Proving Temple's hypothesis for ¹Σ⁺, ³Σ⁺ and ³Π in He₄H₂⁸⁺ (line, R = 1.25 bohr)

Two electrons move in the continuum around fixed nuclei: He(1), He(2), H(1), He(3), H(2) and He(4) lie on a line in that order, with spacing R, where R = 1.25. In atomic units Ĥ = h₁ + h₂ + 1/r₁₂, with h = −∇²/2 − 2/r_He(1) − 2/r_He(2) − 1/r_H(1) − 2/r_He(3) − 1/r_H(2) − 2/r_He(4). Energies omit the nuclear repulsion, 4·2/1.25 + 4/1.25 + 1/2.5 + 2/2.5 + 2·4/2.5 + 2·2/3.75 + 4/3.75 + 2/5 + 4/5 + 4/6.25 ≈ 17.973. The point group is C∞v, of whose rotations about the z axis only multiples of 45° are used to sort the states. In each of the sectors ¹Σ⁺ (totally symmetric), ³Σ⁺ and ³Π (transforming like x), the levels are E₀ ≤ E₁ ≤ …, with each multiplet counted once. How much repulsion must a bound on E₁ keep for Temple's inequality to bound E₀?

Bounds are rounded outwards (lower ones and ρ down, upper ones up). Gaps and widths come from the printed numbers, and the gaps are rounded up.

For a normalized ψ of K symmetrized correlated Gaussians, λ = ⟨Ĥ⟩ is an upper bound and r = (Ĥ − λ)ψ is the residual. If λ < ρ ≤ E₁, then (Ĥ − E₀)(Ĥ − ρ) ≥ 0, which gives Temple's E₀ ≥ λ − ‖r‖²/(ρ − λ). Even with half its kinetic energy, h is certified to stay above −10.7. So with T the electrons' kinetic energy and any s > 0, Ĥ + c ≥ (T + s)/2 for c = 21.4 + s/2. Dividing the product by Ĥ + c discounts the residual's short wavelengths, and gives the weighted bound E₀ ≥ λ − μ(ρ + c)/(ρ − λ) for a certified μ ≥ 2⟨r|(T + s)⁻¹|r⟩. Both norms are rounded up far enough to cover the rounding of λ.

The states of h below −2.51 are counted by the eigenvalues above 1 of its Birman–Schwinger kernel. Expanding that in 2310 Sturmians, with a bound on the rest, shows that eigenvalue number 17 is at most 0.986, so there are only 16: 8×σ + 3×π + δ. Gaussian orbitals |i⟩ approximate those, and 2×π + σ more allow for correlation. Bounds on their residuals prove h ≥ Σ eᵢ|i⟩⟨i| − 2.51(1 − P), where P projects on all 21. These are the main ones used below, with their radius about the centre of charge, their mean inverse distance from each kind of centre (which shows where they sit) and their e:

orbital | √⟨r²⟩ | ⟨1/r_He(1)⟩ | ⟨1/r_He(2)⟩ | ⟨1/r_H(1)⟩ | ⟨1/r_He(3)⟩ | ⟨1/r_H(2)⟩ | ⟨1/r_He(4)⟩ | e
1σ | 1.91 | 0.87 | 1.67 | 0.86 | 0.62 | 0.34 | 0.23 | −5.995
2σ | 1.45 | 0.45 | 0.66 | 0.77 | 1.72 | 0.75 | 0.38 | −5.741
3σ | 2.62 | 0.67 | 0.49 | 0.63 | 0.53 | 0.83 | 1.00 | −4.851
4σ | 2.78 | 1.03 | 0.67 | 0.55 | 0.54 | 0.55 | 0.88 | −4.676
5σ | 2.2 | 0.69 | 0.83 | 0.89 | 0.68 | 0.62 | 0.61 | −4.001
1π | 1.9 | 0.41 | 0.61 | 0.69 | 0.61 | 0.41 | 0.28 | −3.631
6σ | 2.4 | 0.34 | 0.51 | 0.59 | 0.90 | 0.89 | 0.78 | −3.375
2π | 2.3 | 0.45 | 0.57 | 0.51 | 0.56 | 0.49 | 0.33 | −3.295
3π | 2.8 | 0.38 | 0.41 | 0.46 | 0.47 | 0.52 | 0.46 | −2.824

Without repulsion a configuration has its bare energy, the sum of its e. A state with an electron outside P is only known to lie above −5.995 − 2.51 = −8.505, a ceiling on every bound from these orbitals. Bazley's projection restores part of the repulsion: by Cauchy–Schwarz, 1/r₁₂ is at least the operator that is (Q r₁₂ Q)⁻¹ on a set Q of configurations and 0 elsewhere, so that replacement lowers every level. A bound is set either by an eigenvalue of the matrix inside Q or by something left outside. Q starts from the lowest two configurations. Each later step adds the lowest one outside if that holds the bound down, and otherwise the one that gains most at that step. The first few give a certificate: with their bare energies D on a diagonal and a rounded matrix M ≥ Q r₁₂ Q, completing squares in D + M⁻¹ − x leaves as many negative ones as there are eigenvalues below x. That is done with the exact M⁻¹ and shown rounded, without terms under 0.0005, and rounding M and x can leave it a little below the table's row for the same configurations. The conclusions use each table's last row, and not these short certificates. Each table also shows how far below λ the two bounds on E₀ fall with that ρ, rounded up.

¹Σ⁺ has 9·10/2 (σ⊗σ) + 5·6/2 (π⊗π) + 1·2/2 (δ⊗δ) = 61 configurations. With K = 256 (65 s), λ = −11.37673, ‖r‖² = 0.407, s = 5, c = 23.9 and μ = 0.000141.

added to Q | its bare energy | ρ set by | ρ | ρ − λ | Temple gap | weighted gap
nothing |  | 1σ 2σ | −11.736 | −0.35927 | no bound | no bound
(1σ)² | −5.995 − 5.995 = −11.990 | (2σ)² | −11.482 | −0.10527 | no bound | no bound
1σ 2σ | −5.995 − 5.741 = −11.736 | Q's matrix | −11.409 | −0.03227 | no bound | no bound
(2σ)² | −5.741 − 5.741 = −11.482 | Q's matrix | −10.981 | 0.39573 | 1.03 | 0.00461
1σ 5σ | −5.995 − 4.001 = −9.996 | Q's matrix | −10.962 | 0.41473 | 0.982 | 0.00440
3σ 4σ | −4.851 − 4.676 = −9.527 | Q's matrix | −10.954 | 0.42273 | 0.963 | 0.00432
1σ 6σ | −5.995 − 3.375 = −9.370 | Q's matrix | −10.947 | 0.42973 | 0.948 | 0.00426
all 61 |  | Q's matrix | −10.894 | 0.48273 | 0.844 | 0.00380

In this order it takes three configurations to lift ρ above λ. For the first three, with x = −10.982:

rows of M | rows of M⁻¹, to four decimals | diagonal of D + M⁻¹ − x
1.489  −0.527  0.461 | 0.7786  0.1701  −0.1511 | −0.2294
−0.527  1.860  −0.621 | 0.1701  0.6507  0.1943 | −0.1033
0.461  −0.621  1.676 | −0.1511  0.1943  0.7102 | 0.2102

The quadratic form is about −0.229(v₁ − 0.742v₂ + 0.659v₃)² + 0.310(v₃ + 0.265v₂)² + 0.0011v₂². Outside Q nothing is below 1σ 3σ at −10.846, so E₁ ≥ −10.982, against the table's −10.981.

³Σ⁺ has 9·8/2 (σ⊗σ) + 5·4/2 (π⊗π) = 46 configurations. With K = 256 (57 s), λ = −11.34083, ‖r‖² = 0.344, s = 5, c = 23.9 and μ = 7.64×10⁻⁵.

added to Q | its bare energy | ρ set by | ρ | ρ − λ | Temple gap | weighted gap
nothing |  | 1σ 3σ | −10.846 | 0.49483 | 0.696 | 0.00202
1σ 2σ | −5.995 − 5.741 = −11.736 | 1σ 3σ | −10.846 | 0.49483 | 0.696 | 0.00202
1σ 3σ | −5.995 − 4.851 = −10.846 | 1σ 4σ | −10.671 | 0.66983 | 0.514 | 0.00151
1σ 4σ | −5.995 − 4.676 = −10.671 | 2σ 3σ | −10.592 | 0.74883 | 0.460 | 0.00136
2σ 3σ | −5.741 − 4.851 = −10.592 | Q's matrix | −10.556 | 0.78483 | 0.439 | 0.00130
1σ 5σ | −5.995 − 4.001 = −9.996 | Q's matrix | −10.551 | 0.78983 | 0.436 | 0.00130
2σ 4σ | −5.741 − 4.676 = −10.417 | Q's matrix | −10.548 | 0.79283 | 0.434 | 0.00129
all 46 |  | Q's matrix | −10.545 | 0.79583 | 0.433 | 0.00129

Dropping the repulsion already gives ρ > λ. For the first three, with x = −10.556:

rows of M | rows of M⁻¹, to four decimals | diagonal of D + M⁻¹ − x
2.79  −0.29  0.21 | 0.3624  0.0267  −0.0155 | −0.8176
−0.29  3.27  −1.14 | 0.0267  0.3554  0.1354 | 0.0654
0.21  −1.14  2.95 | −0.0155  0.1354  0.3924 | 0.2774

The quadratic form is about −0.818(v₁ − 0.033v₂ + 0.019v₃)² + 0.278(v₃ + 0.486v₂)² + 0.0007v₂². Outside Q nothing is below 2σ 3σ at −10.592, so E₁ ≥ −10.592.

³Π has 9·5 (σ⊗π) + 5·1 (π⊗δ) = 50 configurations. With K = 256 (97 s), λ = −9.1602, ‖r‖² = 0.227, s = 5, c = 23.9 and μ = 0.000192. This ψ also reaches ³Φ, which Bazley's bound puts above −8.505.

added to Q | its bare energy | ρ set by | ρ | ρ − λ | Temple gap | weighted gap
nothing |  | 2σ 1π | −9.372 | −0.2118 | no bound | no bound
1σ 1π | −5.995 − 3.631 = −9.626 | 1σ 2π | −9.290 | −0.1298 | no bound | no bound
2σ 1π | −5.741 − 3.631 = −9.372 | Q's matrix | −9.188 | −0.0278 | no bound | no bound
1σ 2π | −5.995 − 3.295 = −9.290 | 2σ 2π | −9.036 | 0.1242 | 1.83 | 0.0230
2σ 2π | −5.741 − 3.295 = −9.036 | Q's matrix | −8.962 | 0.1982 | 1.15 | 0.0145
2σ 3π | −5.741 − 2.824 = −8.565 | Q's matrix | −8.956 | 0.2042 | 1.12 | 0.0141
3σ 2π | −4.851 − 3.295 = −8.146 | Q's matrix | −8.953 | 0.2072 | 1.10 | 0.0139
all 50 |  | Q's matrix | −8.939 | 0.2212 | 1.03 | 0.0130

In this order it takes three configurations to lift ρ above λ. For the first three, with x = −8.963:

rows of M | rows of M⁻¹, to four decimals | diagonal of D + M⁻¹ − x
2.29  −0.06  −0.48 | 0.4541  −0.0027  0.0836 | −0.2089
−0.06  2.26  0.40 | −0.0027  0.4548  −0.0699 | 0.0458
−0.48  0.40  2.62 | 0.0836  −0.0699  0.4077 | 0.0807

The quadratic form is about −0.209(v₁ + 0.013v₂ − 0.400v₃)² + 0.114(v₃ − 0.622v₂)² + 0.0016v₂². Outside Q nothing is below 2σ 2π at −9.036, so E₁ ≥ −9.036.

Below, E₀ is enclosed by λ and the smallest gap, except where Bazley's own bound on E₀ is better (−9.171 for ³Π). Separate Ritz calculations bound E₁ from above. The width of E₀'s enclosure is given relative to the ionization energy (the ion's ground energy, from a separate trial function, less this level's upper bound: −5.992 + 11.376 = 5.384 for ¹Σ⁺, −5.992 + 11.340 = 5.348 for ³Σ⁺, −5.992 + 9.160 = 3.168 for ³Π).

sector | leading configurations of E₀ → E₁ (uncertified) | E₀ | width | E₁ | E₁ − E₀
¹Σ⁺ | (1σ)² (47%) → (1σ)² (44%) | [−11.38053, −11.37673] | 0.071% | [−10.894, −10.804] | [0.482, 0.577]
³Σ⁺ | 1σ 2σ (99%) → 1σ 3σ (76%) | [−11.34212, −11.34083] | 0.024% | [−10.545, −10.535] | [0.795, 0.808]
³Π | 1σ 1π (86%) → 2σ 1π (65%) | [−9.171, −9.1602] | 0.34% | [−8.939, −8.917] | [0.221, 0.254]

The second Ritz value of ψ's Gaussians, −10.532 in ³Σ⁺ and −8.855 in ³Π, is above E₁ and would be a false ρ. The lowest triplet is ³Σ⁺, as the same methods give ³Π ≥ −9.171 and at least −8.505 in every other sector.